Ground-state positivity for three Pauli strings on three qubits

Each site has a spin ½ with Pauli matrices X, Y, Z, and a string is a product of these. Without a trial state, bound ⟨O⟩ from below in every ground state, for
  (a) H = −2Z₂ + 2Z₁X₃ + X₂Z₃
    O = −X₂Z₃
  (b) H = −Z₂ − Z₁X₃ − X₂Z₃
    O = Z₂
  (c) H = Z₂ + 2Z₁X₃ − 2X₂Z₃
    O = −Z₂
  (d) H = Z₂ − 3Z₁X₃ + X₂Z₃
    O = Z₁X₃

Lower bounds are rounded down. Percentages come from the rounded numbers as printed.

(a) No operator A can lower a ground state's energy E₀, so ⟨A†[H, A]⟩ = ⟨A†(H − E₀)A⟩ ≥ 0. Write Re for the Hermitian part. A commutator with H has mean 0 in any eigenstate. Take
  A₁ = 4Z₁X₃ − iZ₁X₂Y₃
    [H, A₁] = −4Z₁Y₂Y₃ + 4X₂Z₃ + 8iZ₁X₂Y₃ − 2Z₁X₃
    Re(A₁†[H, A₁]) = −16 + 4Z₂ − 4Z₁X₃ − 34X₂Z₃
  i[H, Y₂Z₃]/2 = −2X₂Z₃ + 2Z₁Y₂Y₃ − Z₂, whose mean is 0
  i[H, Z₁X₂Y₃]/2 = 2Z₁Y₂Y₃ − 2X₂Z₃ + Z₁X₃, whose mean is 0
Let W = 7Re(A₁†[H, A₁]) − 27(i[H, Y₂Z₃]/2) + 28(i[H, Z₁X₂Y₃]/2), and compare it with O term by term:
operator | coefficient in W | in 240·O
X₂Z₃ | 7·(−34) − 27·(−2) + 28·(−2) = −240 | −240
Z₂ | 7·4 − 27·(−1) = 55 | 0
Z₁X₃ | 7·(−4) + 28 = 0 | 0
Z₁Y₂Y₃ | −27·2 + 28·2 = 2 | 0
1 | 7·(−16) = −112 | 0
So 240·O = W + 112 − 55Z₂ − 2Z₁Y₂Y₃. As ⟨W⟩ ≥ 0 and no string's mean exceeds 1 in size, ⟨O⟩ ≥ (112 − 55 − 2)/240 = 11/48 ≥ 0.2291.

Numerically (uncertified) the least mean is 0.243, of which the bound proves 94%.

(b) Squares have nonnegative means in any state. Take
  A₁ = 4X₂ + 3iY₂
    [H, A₁] = −8iY₂ − 6X₂ + 6Z₂Z₃
    Re(A₁†[H, A₁]) = −48 + 50Z₂ + 18X₂Z₃
  A₂ = 2 − 3X₂Z₃ − 2iY₂Z₃
    A₂†A₂ = 17 − 12X₂Z₃ − 12Z₂
Let W = 2Re(A₁†[H, A₁]) + 3A₂†A₂:
operator | in W | in 64·O
Z₂ | 2·50 + 3·(−12) = 64 | 64
X₂Z₃ | 2·18 + 3·(−12) = 0 | 0
1 | 2·(−48) + 3·17 = −45 | 0
So 64·O = W + 45. As ⟨W⟩ ≥ 0, ⟨O⟩ ≥ 45/64 ≥ 0.7031.

Numerically the least mean is 0.894, of which the bound proves 79%.

(c) Take
  A₁ = 7X₂ − 3iY₂
    [H, A₁] = 14iY₂ − 6X₂ − 12Z₂Z₃
    Re(A₁†[H, A₁]) = −84 − 116Z₂ + 36X₂Z₃
  A₂ = 10 + 5Z₂ − 9X₂Z₃
    A₂² = 206 + 100Z₂ − 180X₂Z₃
Let W = 5Re(A₁†[H, A₁]) + A₂²:
operator | in W | in 480·O
Z₂ | 5·(−116) + 100 = −480 | −480
X₂Z₃ | 5·36 − 180 = 0 | 0
1 | 5·(−84) + 206 = −214 | 0
So 480·O = W + 214. Thus ⟨O⟩ ≥ 107/240 ≥ 0.4458.

Numerically the least mean is 0.832, of which the bound proves 54%.

(d) Take
  A₁ = 6Y₃ + 7iZ₁Z₃ − iX₂X₃
    [H, A₁] = 2Y₂X₃ − 36iZ₁Z₃ − 40Y₃ − 12iX₂X₃
    Re(A₁†[H, A₁]) = −480 − 2Z₂ + 496Z₁X₃ − 32X₂Z₃ + 14Z₁Y₂Y₃
  i[H, Z₁X₂Y₃]/2 = −Z₁Y₂Y₃ + 3X₂Z₃ + Z₁X₃, whose mean is 0
Let W = 2Re(A₁†[H, A₁]) + 21(i[H, Z₁X₂Y₃]/2):
operator | in W | in 1013·O
Z₁X₃ | 2·496 + 21 = 1013 | 1013
Z₂ | 2·(−2) = −4 | 0
X₂Z₃ | 2·(−32) + 21·3 = −1 | 0
Z₁Y₂Y₃ | 2·14 + 21·(−1) = 7 | 0
1 | 2·(−480) = −960 | 0
So 1013·O = W + 960 + 4Z₂ + X₂Z₃ − 7Z₁Y₂Y₃. Thus ⟨O⟩ ≥ (960 − 4 − 1 − 7)/1013 = 948/1013 ≥ 0.9358.

Numerically the least mean is 0.970, of which the bound proves 96%.